Bounds on the magnetization curve of the spin-3/2 Heisenberg antiferromagnet on a modulated dice lattice, J = (1, 3/4)

Spins 3/2 sit on an infinite dice lattice with a periodic pattern of couplings. Its 2D cell has three sites (A, B1, B2), and B1(0,−1) is B1 shifted by (0,−1) cells. Each cell's six bonds form two symmetry classes:
class 1, J₁ = 1: A–B1, A–B2 (making three-site paths)
class 2, J₂ = 3/4: A–B1(0,−1), A–B1(1,−1), A–B2(0,1), A–B2(−1,1) (making one-dimensional strands)
H = Σ J Sᵢ·Sⱼ − h Σ Sᶻᵢ counts each bond once, with ħ = 1. Bound the ground-state energy per site e at every h ≥ 0, and the field h* at which all spins become polarized.

Decimal bounds and ranges are rounded outwards (lower ends down, upper ends up). Gaps come from the rounded bounds.

Let c₁, c₂ be the mean of ⟨S·S⟩ over each class, and m that of ⟨Sᶻ⟩, which by site letter is m = (1/3)m(A) + (2/3)m(B). Then e = (2/3)c₁ + c₂ − hm. A piece with total spin T has Tᶻ ≤ T, so any rising line under its levels, plotted against T, is an operator inequality in Tᶻ. Averaged over the piece's symmetry copies, it holds for these means in any state. S₁, S₂, … are a piece's spins as listed, and a sum of spins shares its letter with its quantum number.

The bond A–B1 has levels −15/4, −11/4, −3/4, 9/4 at T = 0, 1, 2, 3, so c₁ ≥ max[−15/4, m(A) + m(B) − 15/4, 2m(A) + 2m(B) − 19/4, 3m(A) + 3m(B) − 27/4].
The bond A–B1(0,−1) likewise gives c₂ ≥ max[−15/4, m(A) + m(B) − 15/4, 2m(A) + 2m(B) − 19/4, 3m(A) + 3m(B) − 27/4].
(a) On the three-arm star {A, B1, B2, B1(0,−1)}, K = S₂+S₃+S₄ and T = S₁+K give S₁·K = (1/2)T(T+1) − (1/2)K(K+1) − 15/8. Its lowest level for each T is −15/4, −21/4, −27/4, −33/4, −17/4, 3/4, 27/4 at T = 0, 1, 2, 3, 4, 5, 6, and Tᶻ averages to m(A) + 3m(B). So
  2c₁ + c₂ ≥ max[−33/4, 4m(A) + 12m(B) − 81/4, 5m(A) + 15m(B) − 97/4, 6m(A) + 18m(B) − 117/4].
(b) On the square {A, A(1,0), B2(0,1), B1(1,−1)} (opposite corners first), K = S₁+S₂, L = S₃+S₄ and T = K+L give K·L = (1/2)T(T+1) − (1/2)L(L+1) − (1/2)K(K+1). Its lowest level for each T is −12, −11, −9, −6, −2, 3, 9 at T = 0, 1, 2, 3, 4, 5, 6, and Tᶻ averages to 2m(A) + 2m(B). So
  4c₂ ≥ max[−12, 2m(A) + 2m(B) − 12, 4m(A) + 4m(B) − 13, 6m(A) + 6m(B) − 15, 8m(A) + 8m(B) − 18, 10m(A) + 10m(B) − 22, 12m(A) + 12m(B) − 27].
(c) On the six-arm star {A, B1, B2, B1(0,−1), B2(0,1), B1(1,−1), B2(−1,1)}, K = S₂+…+S₇ and T = S₁+K give S₁·K = (1/2)T(T+1) − (1/2)K(K+1) − 15/8. Its lowest level for each T is −9/2, −6, −15/2, −9, −21/2, −12, −27/2, −15, −13/2, 3, 27/2 at T = 1/2, 3/2, 5/2, 7/2, 9/2, 11/2, 13/2, 15/2, 17/2, 19/2, 21/2, and Tᶻ averages to m(A) + 6m(B). So
  2c₁ + 4c₂ ≥ max[−15, (17/2)m(A) + 51m(B) − 315/4, (19/2)m(A) + 57m(B) − 349/4, (21/2)m(A) + 63m(B) − 387/4].

Minimizing e under these, with c₁ ≤ 9/4, c₂ ≤ 9/4, |m(A)| ≤ 3/2 and |m(B)| ≤ 3/2, gives a broken line:
h | optimal c₁, c₂ | optimal m(A), m(B) | e ≥
0 to 8/11 | −3, −9/4 | −3/8, 9/8 | −17/4 − (5/8)h
8/11 to 40/7 | −17/6, −7/3 | −5/32, 103/96 | −38/9 − (191/288)h
40/7 to 136/19 | −11/4, −9/4 | −1/16, 17/16 | −49/12 − (11/16)h
136/19 to 8 | −7/4, −3/2 | 11/32, 37/32 | −8/3 − (85/96)h
8 to 100/11 | −3/2, −5/4 | 7/16, 19/16 | −9/4 − (15/16)h
100/11 to 10 | −3/4, −1/2 | 31/40, 49/40 | −1 − (43/40)h
10 to 324/29 | 15/68, 21/68 | 67/68, 91/68 | 31/68 − (83/68)h
324/29 to 12 | 3/4, 3/4 | 9/8, 11/8 | 5/4 − (31/24)h
above 12 | 9/4, 9/4 | 3/2, 3/2 | 15/4 − (3/2)h
As e is concave in h, and its slope is at least −3/2, only the corners need proof, each by a positive combination of the inequalities. For example:
  h = 0: e = (1/9)(2c₁ + c₂) + (4/9)(c₁ + 2c₂) ≥ −11/12 − 10/3 = −17/4
  h = 8: e = (1/3)(2c₁ + c₂ − 4m(A) − 12m(B)) + (2/3)(c₂ − 2m(A) − 2m(B)) ≥ −27/4 − 3 = −39/4
  h = 12: e = (2/3)(c₂ − 3m(A) − 3m(B)) + (1/3)(2c₁ + c₂ − 6m(A) − 18m(B)) ≥ −9/2 − 39/4 = −57/4

Trial states give upper bounds. In the cone state the spins have azimuth 0° at A, 180° at B1, 180° at B2 in every cell, and one polar angle θ. So e ≤ −(15/4) sin²θ + (15/4) cos²θ − (3/2)h cos θ, which is least at cos θ = (1/10)h, up to 1.
State 1 has A down and the rest up: c₁ = −9/4, c₂ = −9/4 and m = 1/2, so e ≤ −15/4 − (1/2)h.
State 2 has all spins up: c₁ = 9/4, c₂ = 9/4 and m = 3/2, so e ≤ 15/4 − (3/2)h.

The pieces are added one at a time below. Gaps are relative to 3.750, the size of the trial energy at h = 0. The last column is what the inequalities allow once e is at most the trial energy, before that is rounded.
h | e ≥ from bonds | with (a) | with (b) | with (c) | e ≤ | gap | m over its saturated value
0 | −6.250 | −5.250 | −4.750 | −4.250 | −3.750 (state 1) | 13% | ≤ 0.49
2 | −7.250 | −6.250 | −5.750 | −5.549 | −4.750 (state 1) | 21% | 0.16 to 0.55
4 | −8.250 | −7.250 | −6.917 | −6.875 | −5.750 (state 1) | 30% | 0.25 to 0.66
6 | −9.584 | −8.584 | −8.209 | −8.209 | −6.750 (state 1) | 39% | 0.27 to 0.83
8 | −11.250 | −9.917 | −9.750 | −9.750 | −8.550 (cone) | 32% | 0.35 to 0.95
10 | −12.917 | −11.917 | −11.750 | −11.750 | −11.250 (state 2) | 13% | 0.52 to 1.00

Above h = 12 the lower bound equals the polarized state's energy, so h* ≤ 12. The cone is lower than that state up to h = 10. Small tilts εu, with u = 2, −1, −1 on A, B1, B2, do better. As Σ(uᵢ − uⱼ)² is 18 and 36 by class, they change a cell's energy by ε²/2 times hΣSᵢuᵢ² − ΣJSᵢSⱼ(uᵢ − uⱼ)² = 9h − 405/4, which is negative for h < 45/4. So 11.250 ≤ h* ≤ 12.000.